Weighted clusters for the spin-1/2 J–Q model on a bond-depleted simple cubic lattice, J = (1, 1, 1, 1), Q = 0.5

Spins 1/2 sit on an infinite simple cubic lattice with 2/9 of its bonds removed. Its 3D cell has six sites (A1 to A4, B1, B2), and A2(−1,0,0) is A2 shifted by (−1,0,0) cells. Each cell's 14 bonds form four symmetry classes:
class 1, J₁ = 1: A1–A2, A1–A2(−1,0,0), A3–A4, A3–A4(1,0,0) (making chains)
class 2, J₂ = 1: A1–B1(0,0,1), A2–B1, A3–B2(0,0,−1), A4–B2 (making three-site paths)
class 3, J₃ = 1: A1–A3(0,1,1), A2–A4 (making dimers)
class 4, J₄ = 1: A1–B2, A2–B2(1,1,0), A3–B1, A4–B1(−1,−1,0) (making three-site paths)
H = Σ J Sᵢ·Sⱼ − Q Σ R counts each bond once, with Q = 0.5 and ħ = 1. Each cell has a term R on the rings A1–B1(0,0,1)–A3(0,0,1)–B2 and A2–B1–A4(1,1,0)–B2(1,1,0). On a ring 1–2–3–4, R = Π₁₂Π₃₄ + Π₁₄Π₂₃, with the singlet projector Πᵢⱼ = 1/4 − Sᵢ·Sⱼ. Bound the ground-state energy per site, e.

Bounds are rounded outwards (lower ones down, upper ones up). Unless stated otherwise, gaps and percentages come from the printed numbers.

Let c₁, c₂, c₃, c₄ be the means of ⟨S·S⟩ over each class and r that of ⟨R⟩ over the rings. Then e = (2/3)c₁ + (2/3)c₂ + (1/3)c₃ + (2/3)c₄ − (1/6)r. One bond has S·S = −3/4, 1/4 at total spin 0, 1, with levels −0.75, 0.25. R lies between 0 and 3/2. Term by term, e ≥ −(8/3) × 0.75 = −2.0000.

Any state bounds e from above. These repeat a unit along the given cell vectors, perhaps with commuting or disjoint gates on top, so that interval arithmetic can evaluate them on the infinite lattice.
optimized unit | repeated by | e ≤
twelve unentangled spins | (1,1,1) (1,0,0) (0,1,−1) | −0.6666
one 12-site cluster | (1,1,1) (1,0,0) (0,1,−1) | −0.7895
one 12-site cluster joined by three 4-site gates | (1,1,1) (1,0,0) (0,1,−1) | −0.8458

For Anderson's cluster bound, spread one cell's total couplings, 4 for c₁, 4 for c₂, 2 for c₃, 4 for c₄ and −1 for r, over the matching terms in a cluster, to make an operator W. Averaged over its symmetry copies, ⟨W⟩ = 6e in the ground state, so e ≥ λ/6 for its lowest eigenvalue λ. The weights can be tuned, and other terms added with weights that cancel over equivalent places, since neither changes that average. These are five of 35 clusters tried with tuned weights, each the best trade-off of bound and simplicity in its size range, except IV, picked as a weaker contrast:
I, A1 with its five neighbours and two further sites: A1, A2(−1,0,0), A2, A3(0,1,1), B1(0,0,1), B2, A3(0,0,1), A4(1,1,1)
II, A1 with its five neighbours and four further sites: A1, A2(−1,0,0), A2, A3(0,1,1), B1(0,0,1), B2, A3(0,0,1), A4, A4(1,1,1), A2(0,0,1)
III, a class-2 bond with its seven neighbours and four further sites: A1, B1(0,0,1), A3(0,0,1), B2, A3(0,1,1), A4(1,1,1), A2, A2(0,0,1), A2(−1,0,0), A4, A4(0,0,1), B2(1,1,1), B2(0,1,0)
IV, B1 with its four neighbours and eight further sites: B1, A2, A1(0,0,−1), A3, A4(1,1,0), A4, A3(0,1,0), B2(0,0,−1), B2(1,1,0), A1(1,0,0), A2(0,0,−1), A4(0,0,−1), A3(1,1,1)
V, a class-2 bond with its seven neighbours and five further sites: A1, B1(0,0,1), A3(0,0,1), B2, A3(0,1,1), A4(1,1,1), A2, A2(0,0,1), A2(−1,0,0), A4, A4(0,0,1), B2(1,1,1), B2(0,1,0), A1(1,0,0)

The table has certified lower bounds on e, with the number of free weights in brackets. The gap is from a row's best bound to the best trial state's energy, relative to 0.8250, that state's depth below the infinite-temperature energy −1/48.
cluster | sites | bonds by class | equal weights | tuned weights | added pair terms | added four-site terms | gap | seconds
I | 8 | 3+2+1+3 | −1.1159 | −1.0072 (5) | −1.0037 (7) | none free | 19% | 0.1
II | 10 | 3+4+2+3 | −1.0875 | −0.9693 (8) | −0.9614 (16) | not run | 14% | 0.3
III | 13 | 4+6+3+5 | −1.0593 | −0.9565 (15) | −0.9398 (35) | not run | 11% | 9
IV | 13 | 4+6+4+4 | −1.0574 | −0.9927 (5) | −0.9809 (12) | not run | 16% | 2
V | 14 | 5+6+3+5 | −1.0708 | −0.9565 (16) | −0.9386 (40) | not run | 11% | 12
On V, tuned weights close 51% of the gap from −1.0708 and added pair terms 8.0%. The 10 sites of II beat the 13 of IV by 0.0195.

Number the sites of II from 1 to 10. Each row's terms share its weight evenly.
for | terms | equal weight | mean in a ground state of that W | tuned weight
c₁ | 1–2 | 4/3 | −0.338 | 2.1
c₁ | 1–3 | 4/3 | −0.266 | 2
c₁ | 4–9 | 4/3 | −0.661 | −0.1
c₂ | 1–5 | 1 | −0.336 | 3.1
c₂ | 5–10 | 1 | −0.322 | 1.5
c₂ | 6–7 | 1 | −0.456 | −0.7
c₂ | 6–8 | 1 | −0.275 | 0.1
c₃ | 1–4 | 1 | −0.200 | 2.1
c₃ | 3–8 | 1 | −0.627 | −0.1
c₄ | 1–6 | 4/3 | −0.420 | 1.8
c₄ | 5–7 | 4/3 | −0.475 | 0.7
c₄ | 5–9 | 4/3 | −0.235 | 1.5
r | 1–5–7–6 | −1 | 1.115 | −1
Equal weights let c₁ be −0.661 on 4–9 but −0.266 on the equivalent 1–3. Tuning gives these two terms the weights −0.10 and 2.0, and both means become −0.325 in a mixture of the tuned W's lowest states. For total Sᶻ = 0, 1, 2, 3, 4, W's lowest levels are −5.8167, −5.8167, −5.6657, −5.3646, −3.4352, and no other sector goes below the least of them. With these rounded weights, interval Cholesky factorization proves W ≥ −5.8167, so e ≥ −0.9695. The table's −0.9693 comes from a separate certificate, with the weights tuned to seven decimals.

That optimum still tells apart operators that the lattice makes equivalent. Added terms equalize the sets (a) and (b) in turn, each the best of up to four tried, using four of the eight further free weights.
set | added terms | mean just before its turn | weight
(a) | S·S on 1–8 | 0.226 | −1.39
(a) | S·S on 1–9 | 0.244 | 0.95
(a) | S·S on 2–4 | 0.250 | 1.02
(a) | S·S on 7–10 | 0.245 | −0.58
(b) | S·S on 5–8 | −0.224 | 0.43
(b) | S·S on 6–10 | −0.317 | −0.43
The 13 earlier weights are now 2.02, 1.98, 0, 3.33, 1.64, −0.8, −0.17, 2.11, −0.11, 1.42, 0.83, 1.75, −1. With this rounding, W ≥ −5.7698, so e ≥ −0.9617, a gain of 0.0078. With unrounded weights, the two steps bring 65% and 35% of the gain. The table's −0.9614 comes from a separate certificate, with all 16 free weights tuned to seven decimals.

The best lower bound is the table's entry for V with added pair terms, whose certificate isn't printed. So −0.9386 ≤ e ≤ −0.8458, which is 0.1792 to 0.2720 below the unentangled state's −0.6666. Diagonalizing 18 sites with periods (1,1,1) (1,0,−1) (1,−1,0) gives an uncertified −0.8276, which the upper bound rules out for the infinite lattice.
uncertified mean | optimum of cluster V | best trial state | difference × coefficient in e
c₁ | −0.3163 | −0.2455 | 0.0472
c₂ | −0.3550 | −0.3412 | 0.0092
c₃ | −0.3204 | −0.2903 | 0.0100
c₄ | −0.3653 | −0.3416 | 0.0158
r | 0.8436 | 0.7810 | 0.0104
The last column adds up to 0.0926, which differs from cluster V's gap of 0.0928 owing to rounding.

Retuning cluster III, without added terms, at other values of Q gives these bounds, beside some of its uncertified means:
Q | e ≥ | r
−0.1 | −0.7893 | 0.79
0.1 | −0.8434 | 0.83
0.3 | −0.8993 | 0.85
0.7 | −1.0146 | 0.88
0.9 | −1.0733 | 0.88
1.3 | −1.1921 | 0.90
Used as a trial state at another Q, the original ground state has energy e + (−(1/3)r)(Q − 0.5), which can't be below that row's bound. Since e ≤ −0.8458, Q = 1.3 gives r ≤ (−1.1921 + 0.8458)/(−4/15) ≤ 1.299 and Q = −0.1 gives r ≥ (−0.7893 + 0.8458)/0.2 ≥ 0.282.